Relaxation rate of a facilitated spin chain with a softened constraint

In equilibrium the sites of an infinite chain independently hold 0 or 1, with probabilities 1/2 and 1/2. Site i is redrawn at rate 1 if at least one of the sets {i + 2}, {i − 1, i + 1} and {i − 1, i + 3} holds only 1's, and at rate 1/20 otherwise. Bound the generator's gap Δ.

All bounds are rounded outwards (lower ones down, upper ones up). The percentage width comes from the printed bounds, as does the percentage after “at least”, which is rounded down.

Minus the generator is H = Σhᵢ, where hᵢ = g(1 − average over site i), and the rate g depends on the context, which is written with a dot for that site. Comparison with independent sites gives Δ ≥ 1/20.

On 2 free sites (in parentheses) between fixed ones, the slowest blocks of H are
0(00,01,10,11)000: [[2,−1,−1,0], [−1,2,0,−1], [−1,0,2,−1], [0,−1,−1,2]]/40, eigenvalues 0, 1/20 (×2), 1/10
0(00,01,10,11)001 (and 1 more with this spectrum): [[2,−1,−1,0], [−1,2,0,−1], [−1,0,21,−20], [0,−1,−20,21]]/40, characteristic polynomial x(20x − 1)(800x² − 880x + 61), eigenvalues 0, 1/20, (22 − √362)/40, (22 + √362)/40
0(00,01,10,11)010 (and 1 more with this spectrum): [[21,−20,−1,0], [−20,21,0,−1], [−1,0,21,−20], [0,−1,−20,21]]/40, eigenvalues 0, 1/20, 1, 21/20
0(00,01,10,11)100 (and 3 more with this spectrum): [[21,−1,−20,0], [−1,21,0,−20], [−20,0,40,−20], [0,−20,−20,40]]/40, characteristic polynomial x(x − 1)(40x² − 82x + 23), eigenvalues 0, (41 − √761)/40, 1, (41 + √761)/40
1(00,01,10,11)001: [[2,−1,−1,0], [−1,21,0,−20], [−1,0,21,−20], [0,−20,−20,40]]/40, characteristic polynomial x(40x − 21)(40x² − 63x + 4), eigenvalues 0, (63 − √3329)/80, 21/40, (63 + √3329)/80

On 3 free sites, the slowest blocks of H are
0(000,001,010,011,100,101,110,111)000: [[3,−1,−1,0,−1,0,0,0], [−1,22,0,−1,0,−20,0,0], [−1,0,3,−1,0,0,−1,0], [0,−1,−1,22,0,0,0,−20], [−1,0,0,0,3,−1,−1,0], [0,−20,0,0,−1,41,0,−20], [0,0,−1,0,−1,0,3,−1], [0,0,0,−20,0,−20,−1,41]]/40, eigenvalues 0, 1/20, 0.0731, (22 − √362)/40, 0.124, …
0(000,001,010,011,100,101,110,111)001: [[3,−1,−1,0,−1,0,0,0], [−1,22,0,−1,0,−20,0,0], [−1,0,22,−20,0,0,−1,0], [0,−1,−20,41,0,0,0,−20], [−1,0,0,0,3,−1,−1,0], [0,−20,0,0,−1,41,0,−20], [0,0,−1,0,−1,0,22,−20], [0,0,0,−20,0,−20,−20,60]]/40, eigenvalues 0, 0.0659, 0.0972, (63 − √1885)/80, 0.410, …
1(000,001,010,011,100,101,110,111)000: [[3,−1,−1,0,−1,0,0,0], [−1,22,0,−1,0,−20,0,0], [−1,0,22,−1,0,0,−20,0], [0,−1,−1,22,0,0,0,−20], [−1,0,0,0,3,−1,−1,0], [0,−20,0,0,−1,41,0,−20], [0,0,−20,0,−1,0,22,−1], [0,0,0,−20,0,−20,−1,41]]/40, eigenvalues 0, 1/20, 0.0731, 0.0987, 0.362, …

Upper bounds. A test function Σₓe^(ikx)uₓ gives Δ ≤ f/S, its Dirichlet form over its variance, per site. Below, [w] is 1 where the string w occurs and 0 elsewhere. For u = [00000] at k = 0, f sums probability × rate × |change|² over one direction of each move that contributes: 0000(1→0)0000 1/512 × 1/40 × 25; 0000(1→0)0001 1/512 × 1/40 × 16; 0000(1→0)001 1/256 × 1/40 × 9; 0000(1→0)01 1/128 × 1/2 × 4; 0000(1→0)10 1/128 × 1/40 × 1; 0000(1→0)11 1/128 × 1/2 × 1; 1000(1→0)0000 1/512 × 1/40 × 16; 1000(1→0)0001 1/512 × 1/40 × 9; 1000(1→0)001 1/256 × 1/40 × 4; 1000(1→0)01 1/128 × 1/2 × 1; 100(1→0)0000 1/256 × 1/40 × 9; 100(1→0)0001 1/256 × 1/40 × 4; 100(1→0)001 1/128 × 1/40 × 1; 10(1→0)0000 1/128 × 1/40 × 4; 10(1→0)0001 1/128 × 1/40 × 1; 1(1→0)0000 1/64 × 1/40 × 1. S is the Fourier sum of the covariances at all distances. The best few distinct bounds from each length of string, with k the best multiple of π/2 or π/3 for each u:
u | mean | covariance at distance 0, 1, … | k | S | f | Δ ≤
[0] | 1/2 | 1/4 | 0 | 1/4 | 45/256 | 45/64
[00] | 1/4 | 3/16, 1/16 | 0 | 5/16 | 271/1280 | 271/400
[01] | 1/4 | 3/16, −1/16 | π | 5/16 | 29/128 | 29/40
[000] | 1/8 | 7/64, 3/64, 1/64 | 0 | 15/64 | 31/256 | 31/60
[100] | 1/8 | 7/64, −1/64, −1/64 | π/2 | 9/64 | 1/10 | 32/45
[0000] | 1/16 | 15/256, 7/256, 3/256, 1/256 | 0 | 37/256 | 147/2560 | 147/370
[00000] | 1/32 | 31/1024, 15/1024, 7/1024, 3/1024, … | 0 | 83/1024 | 317/10240 | 317/830
[000000] | 1/64 | 63/4096, 31/4096, 15/4096, 7/4096, … | 0 | 177/4096 | 681/40960 | 227/590
Optimizing u on 2, 3, 7, 9 sites (2, 4, 64, 256 parameters, 0.5 s) gives Δ ≤ 0.640, 0.464, 0.280, 0.272 at k = 0.

Lower bounds. Let εₘ be the least nonzero level of m consecutive terms with the worst fixed boundary. Terms more than 3 apart commute, so their products are ≥ 0, and ‖h‖ ≤ 1. Squaring the block and adding its translates, as Knabe did, then gives Δ ≥ (mεₘ − 3²)/(m − 3), which no length below makes positive. More flexibly, a semidefinite program makes Σᵢⱼhᵢhⱼ/(m − |i − j|) − γΣhᵢ/m + Y⊗1 − 1⊗Y ≥ 0 on the block, where Y acts on the excited states of m − 1 terms, within each class of strings that they connect. Over all translates Y cancels and only distant products are missing, so H² ≥ γH and Δ ≥ γ.
m | largest matrix | εₘ ≥ | that boundary | unknowns in Y | γ | seconds
4 | 16 | 1/20 | 0…000 | 448 | 0.0880 | 0.2
5 | 32 | 1/20 | 0…000 | 1920 | 0.196 | 3
6 | 64 | 1/20 | 0…000 | 7936 | 0.233 | 92
7 | 128 | 0.049999 | 0…000 | – | not run | 0.1
8 | 256 | 0.049999 | 0…000 | – | not run | 0.5

What mattered at m = 5. Each version of that inequality is limited by a worst block state (uncertified), whose products at distance 0, 1, … add up to about the best γ, in units of its energy. With Y = 0 it has 1, 42, 14, 8, 35% of its energy on successive terms (averaged over degenerate states), whereas Y forces equal shares.
version | % of its energy in the leading contexts | products by distance | γ
Y = 0 | 1·001: 25, 0·010: 22, 0·011: 18, 1·000: 11, the rest: 24 | 0.776, 0.128, −0.243, −0.839, 0.042 | none
no products beyond distance 3 | 0·000: 30, 0·010: 25, 0·011: 12, 0·001: 6, the rest: 27 | 0.594, −0.023, −0.472, 0.034 | 0.132
full | 0·000: 75, 0·010: 12, 1·100: 2, 0·001: 2, the rest: 9 | 0.236, −0.007, −0.105, 0.035, 0.038 | 0.196

So 0.233 ≤ Δ ≤ 0.272, a width of 14% of the upper bound. The level ε₈ ≤ 0.050001, with ≈0, ≈0, ≈0, ≈0, ≈0, ≈0, ≈0, 100% of its energy on successive terms (averaged over its degenerate states), lies at least 78% below Δ: the ends put it inside the bulk gap.